Stability against breakup of charges (−1, −1, +2, −1) of masses (5, 2, 1, 1)

Four point charges move in continuous three-dimensional space, with H = Σ pᵢ²/2mᵢ + Σᵢ<ⱼ qᵢqⱼ/rᵢⱼ and ħ = 1. Particles 1 to 4 have charges −1, −1, +2, −1 and masses 5, 2, 1, 1. E is the bottom of the spectrum, at zero total momentum. Labels such as 13 name groups of particles. Is there a bound state, and by how much?

All bounds are rounded outwards (lower ones down, upper ones up). Percentages come from the printed numbers and, except the first trial function's, are rounded down.

By the HVZ theorem the continuum starts at the lowest breakup into two fragments. A trial energy proves binding only against lower bounds on those. A fragment with no attraction counts as 0, and a pair with attraction −g/r and ν = 1/mᵢ + 1/mⱼ has −g²/(2ν). Triples are bounded below by a verified local energy (Barta) or by their pairs. Upper bounds come from Gaussians or from their own breakups. Rounded outwards:
13: g = 2, ν = 1.2, energy [−1.666667, −1.666666]
23: g = 2, ν = 1.5, energy [−1.333334, −1.333333]
34: g = 2, ν = 2, energy −1
123: [−2.347640, −2.328085], at least 39% below its pair 13
134: [−2.082780, −2.078720], at least 24% below its pair 13
234: [−1.763230, −1.756455], at least 31% below its pair 23

The breakups are:
fragments | their charges | energy
123 + 4 | 0, −1 | [−2.347640, −2.328085]
134 + 2 | 0, −1 | [−2.082780, −2.078720]
234 + 1 | 0, −1 | [−1.763230, −1.756455]
13 + 24 | +1, −2 | [−1.666667, −1.666666]
14 + 23 | −2, +1 | [−1.333334, −1.333333]
12 + 34 | −2, +1 | −1
124 + 3 | −3, +2 | 0
The lowest is 123 + 4.

A first trial function is exp(−Σ aᵢⱼrᵢⱼ²), with a₁₃ = 0.69, a₂₃ = 0.23, a₃₄ = 0.0019 and the rest zero. Its kinetic energy is (3/2)Σaν ≈ (3/2)(0.69 × 1.2 + 0.23 × 1.5 + 0.0019 × 2) ≈ 1.765. Each ⟨1/r⟩ is √(8/(πΩ)), where Ω is the pair's resistance in a network of conductances aᵢⱼ: Ω₁₂ = 5.797, Ω₁₃ = 1.449, Ω₁₄ = 527.8, Ω₂₃ = 4.348, Ω₂₄ = 530.7, Ω₃₄ = 526.3. The potential energy is 0.6628 − 2 × 1.326 + 0.06946 − 2 × 0.7653 + 0.06927 − 2 × 0.06956 ≈ −3.520. The total, about −1.755, is 25% short of −2.347640.

Sums of such Gaussians, with every aᵢⱼ locally optimized as a random search adds terms, under a growing cap on their widths, give in ball arithmetic the upper bounds U. Margins are relative, and rounded down.
Gaussians | U | margin below −2.347640 | below −2.328085 (no proof) | seconds
1 | −1.8908 | −19.5% | −18.8% | 0.04
3 | −2.2256 | −5.20% | −4.41% | 0.1
8 | −2.3135 | −1.46% | −0.627% | 0.4
20 | −2.326654 | −0.894% | −0.0615% | 0.8
60 | −2.327963 | −0.839% | −0.00525% | 1.7
200 | −2.328045 | −0.835% | −0.00172% | 7.0

The best U stays 4.0×10⁻⁵ above the fragments' upper bound, with ⟨r₂₄⟩ = 130 in the last trial state. So no binding is found, though these bounds don't exclude it. A separate splitting of H into triples gives E ≥ −2.4126, so the binding energy is at most 0.0846.